The Ising ferromagnet in a field on the stacked dice lattice, from its Lee–Yang zeros

The infinite stacked dice lattice has sites A, B and C in each cell (r₁,r₂,r₃). The bonds are A–A(0,0,1), A–B, A–B(−1,0,0), A–B(0,−1,0), B–B(0,0,1), B–C, B–C(−1,0,0), B–C(0,−1,0), C–C(0,0,1) and their translates, where a bare letter means cell 0. Relative to all spins up, each bond of unlike spins has weight u = e^(−2βJ) = 2/3, and each down spin z = e^(−2βh) = 1/4. Bound p = lim (ln Z)/N per site.

Bounds are rounded outwards (lower ones down, upper ones up), and the table's gaps come from the printed numbers.

By Lee and Yang all zeros lie at z = e^(iθ), so p is the mean of g(x) = ½ ln(9/16 + (1/4)x) over x = 2 − 2cos θ in [0, 4], and g's derivatives alternate in sign. The cluster expansion p = Σ bₖzᵏ gives cₖ = ⟨cos kθ⟩ = −k bₖ, and then ⟨x⟩ = 2 − 2c₁, ⟨x²⟩ = 6 − 8c₁ + 2c₂, and so on.

A cell has two sites of coordination 5 and one site of coordination 8, nine bonds, no triangles and nine four-rings. Expanding the density of down spins on Weitz's tree of self-avoiding walks gives, per cell of three sites:
3b₁ = 2u⁵ + u⁸, so c₁ ≈ −0.1008
3b₂ = 2u⁸ − 3u¹⁰ + 6u¹¹ − 6u¹³ + u¹⁴ − (3/2)u¹⁶, so c₂ ≈ −0.04379
3b₃ = 2u¹¹ − 8u¹³ + 27u¹⁴ + (20/3)u¹⁵ − 60u¹⁶ + 18u¹⁷ + 33u¹⁸ − 42u¹⁹ + u²⁰ + 24u²¹ − 4u²² + (10/3)u²⁴, so c₃ ≈ −0.02481
3b₄ = 2u¹⁴ − 15u¹⁶ + 98u¹⁷ + 39u¹⁸ − 360u¹⁹ + (253/2)u²⁰ + 432u²¹ − 555u²² − 126u²³ + 648u²⁴ − 180u²⁵ − 245u²⁶ + 234u²⁷ − (15/2)u²⁸ − 98u²⁹ + 15u³⁰ − (35/4)u³², so c₄ ≈ −0.01992
3b₅ = 2u¹⁷ − 24u¹⁹ + 309u²⁰ + 192u²¹ − 1644u²² + 594u²³ + 3249u²⁴ − (23148/5)u²⁵ − 2183u²⁶ + 8856u²⁷ − 2472u²⁸ − 6946u²⁹ + 6417u³⁰ + 1458u³¹ − 5241u³² + 1296u³³ + 1554u³⁴ − 1200u³⁵ + 42u³⁶ + 402u³⁷ − 56u³⁸ + (126/5)u⁴⁰, so c₅ ≈ −0.01612
The next cₖ are about −0.0134, −0.0115.

For k = 0, 1, …, the moments mₖ = ⟨xᵏ⟩ begin 1, 43334/19683, then about 6.71879, 22.5480, 79.1940, 285.691. The means of (4 − x)xᵏ begin 35398/19683, then about 2.08759, 4.32715, 10.9981, 31.0847. These means, and the rules and series below, use the unrounded cₖ.

A Gauss, Radau or Lobatto rule replaces the spectrum by a few weighted nodes with the same moments up to order K, fixing none, one or both ends of x's range as nodes. The others are the roots of a polynomial that is orthogonal under the weight which vanishes at those ends. The rule integrates a Hermite interpolant of g, whose remainder has one sign, so rules with a node at 0 give lower bounds and the others upper bounds.
K = 1: Lobatto gives 0.4496 g(0) + 0.5504 g(4) ≈ −0.1293 + 0.1228, so p ≥ −0.007.
   Gauss gives g(2.202), so p ≤ 0.054.
K = 2: Radau gives 0.278587 g(0) + 0.72141 g(3.0518) ≈ −0.08014 + 0.10163, so p ≥ 0.0214.
   Radau gives 0.63342 g(1.1608) + 0.3666 g(4) ≈ −0.05047 + 0.08180, so p ≤ 0.0314.
K = 3: Lobatto gives 0.19782 g(0) + 0.52259 g(2.0728) + 0.2796 g(4) ≈ −0.05691 + 0.02028 + 0.06239, so p ≥ 0.0257.
   Gauss, from the roots of x² − 4.1436x + 2.4038, gives 0.4528 g(0.6976) + 0.5472 g(3.446) ≈ −0.0691 + 0.0967, so p ≤ 0.0276.
K = 4: Radau, from the roots of x² − 5.0801x + 5.2617, gives 0.1513 g(0) + 0.40331 g(1.4491) + 0.44537 g(3.6310) ≈ −0.04353 − 0.01577 + 0.08583, so p ≥ 0.02653.
   Radau, from the roots of x² − 3.13840x + 1.23695, gives 0.34794 g(0.46220) + 0.42866 g(2.6762) + 0.22340 g(4) ≈ −0.06759 + 0.04464 + 0.04985, so p ≤ 0.02690.

Gaps are relative to the last row's midpoint, p ≈ 0.0267.
K | p ≥ | p ≤ | gap/p
5 | 0.026681 | 0.026758 | 0.29%
6 | 0.026712 | 0.026729 | 0.064%
7 | 0.0267186 | 0.0267222 | 0.013%
These rules and 7 exact moments took 2 s. Up to K = 1 the lower rules don't beat the trivial p ≥ 0. The cluster expansion begins with about 0.02520 + 0.001369 + 0.0001292 + 1.945×10⁻⁵ ≈ 0.02672. Over a range of z, until the bounds grow wide, K = 7 gives:
z | p ≥ | p ≤
1/10 | 0.010307 | 0.010308
1/4 | 0.026718 | 0.026723
1/2 | 0.05693 | 0.05778
3/4 | 0.083 | 0.104

The magnetization is M = ⟨(15/16)/(9/16 + (1/4)x)⟩. That function's derivatives have the opposite signs, so the K = 7 rules swap sides and give 0.943128 ≤ M ≤ 0.943186. Using only |cₖ| ≤ 1 beyond order 7 would leave a gap of 4.9×10⁻⁶ in p, 1.4 times the one in the row K = 7.